Diffusion coefficient of an exclusion process with longer or concerted jumps

Each site of an infinite chain is empty (0) or holds a particle (1). Strings of adjacent sites change at these rates:
0100 ⇌ 0010: 4 both ways
0101 ⇌ 0011: 1 both ways
1100 ⇌ 1010: 1 both ways
1101 ⇌ 1011: 4 both ways
100 ⇌ 001: 1/2 both ways
1000 ⇌ 0001: 2 both ways
In equilibrium the sites are independent, and 0, 1 have probabilities 2/3, 1/3. Particles are conserved, so there is no gap: if nothing else is conserved, hydrodynamics predicts that a wave of small wave number k relaxes at the rate Dk². Bound the Green–Kubo coefficient D.

Bounds are rounded outwards (lower ones down, upper ones up). Percentages come from the printed bounds, and the one after “at least” is rounded down.

The density is 1/3, and the particle number's variance per site is χ = 2/9. By the Varadhan–Spohn formula, Dχ is the infimum of ΣPc(d + δG)². The sum is over the forward moves, of probability P, rate c and particle displacement d, and δG is the change in any weighted count G of local patterns. G = 0 gives Dχ ≤ (8/81)(4) + (4/81) + (4/81) + (2/81)(4) + (4/27)(1/2)(4) + (8/81)(2)(9) = 8/3, so D ≤ 12.

Upper bounds. Let N count a pattern, with * for any site. Scaling one count optimally removes b²/A, where b = ΣPc·d·δG and A = ΣPc·δG². For G = N(1*11) − N(11*1), the flux Pc, in units of 1/59049, splits by (d, δG) as (1, −1): 2880, (1, 0): 22896, (1, 1): 7776, (1, 2): 1440, (2, −2): 24, (2, −1): 552, (2, 0): 3222, (2, 1): 552, (2, 2): 24, (3, −2): 64, (3, −1): 1472, (3, 0): 8592, (3, 1): 1472, (3, 2): 64. The distinct gains from a pattern of up to 4 sites that contains no 0, alone or less its mirror image:
G | b | A | D ≤
N(1*11) | 16/243 | 1216/6561 | 11.90
N(1*11) − N(11*1) | 32/243 | 784/2187 | 11.79

Lower bounds. Take other reversible rates a, of either sign, on the same moves, such that forward minus backward rates in a window equal h(window less its last site) − h(window less its first). Then ΣPa·δG = 0 for every G, and Cauchy–Schwarz gives Dχ ≥ (ΣPad)²/Σ(Pa²/c).
With each rule padded to 4 sites (an odd extra site goes on the right), take a = 6 for 0100→0010, 3 for 0101→0011, 3 for 1100→1010, 2 for 1000→0010, 2 for 1001→0011, 12 for 1000→0001, and otherwise 0. Then h = 12[**1] + 20[*1*] − 15[*11] + 14[1**] − 9[1*1] − 17[11*] + 12[111], where brackets test a pattern. So Dχ ≥ (136/27)²/(272/27), and D ≥ 34/3.
With each rule padded to 6 sites (an odd extra site goes on the right), take a = 11 for 001000→000100, 9 for 001001→000101, 9 for 101000→100100, 7 for 101001→100101, 4 for 001010→000110, 6 for 001011→000111, 3 for 101010→100110, 5 for 101011→100111, 4 for 011000→010100, 3 for 011001→010101, 6 for 111000→110100, 5 for 111001→110101, 3 for 011010→010110, 5 for 011011→010111, 5 for 111010→110110, 7 for 111011→110111, 3 for 010000→000100, 3 for 010001→000101, 3 for 010010→000110, 3 for 010011→000111, 3 for 110000→100100, 3 for 110001→100101, 4 for 110010→100110, 4 for 110011→100111, 17 for 010000→000010, 19 for 010001→000011, 19 for 110000→100010, 21 for 110001→100011. Then h = 17[***1*] + 2[***11] + 31[**1**] − 2[**1*1] − 22[**11*] + 2[**111] + 20[*1***] + 2[*1**1] − 12[*1*1*] − 6[*1*11] − 25[*11**] + 19[*111*] + 2[*1111] − 2[1***1] + 2[1**1*] − 2[1*1**] + 3[1*1*1] − [1*111] + 2[11***] + [11**1] − 6[11*1*] + [11*11] + 2[111**] − 2[111*1] + 2[1111*]. So Dχ ≥ (1906/243)²/(24.03), and D ≥ 11.52.

Optimizing over all patterns, or all such rates, within a window:
sites | independent choices of a | D ≥ | D ≤ | seconds
2 | – | – | 12.00 | <0.01
3 | – | – | 12.00 | <0.01
4 | 4 | 11.33 | 11.783 | 0.01
5 | – | – | 11.766 | 0.03
6 | 11 | 11.54 | 11.752 | 0.2
7 | – | – | 11.746 | 0.5
8 | 37 | 11.672 | 11.744 | 2
10 | 139 | 11.716 | – | 2

So 11.716 ≤ D ≤ 11.744, a width of 0.24% of the upper bound. The uncorrelated estimate G = 0 is too high by at least 2.1%. With the same rates at other densities (a on 8 sites, G on 7):
density | bound from G = 0 | D ≥ | D ≤
1/19 | 21.76 | 21.73 | 21.75
1/7 | 18.21 | 18.11 | 18.14
3/5 | 6.240 | 5.842 | 5.910
9/11 | 4.067 | 3.917 | 3.937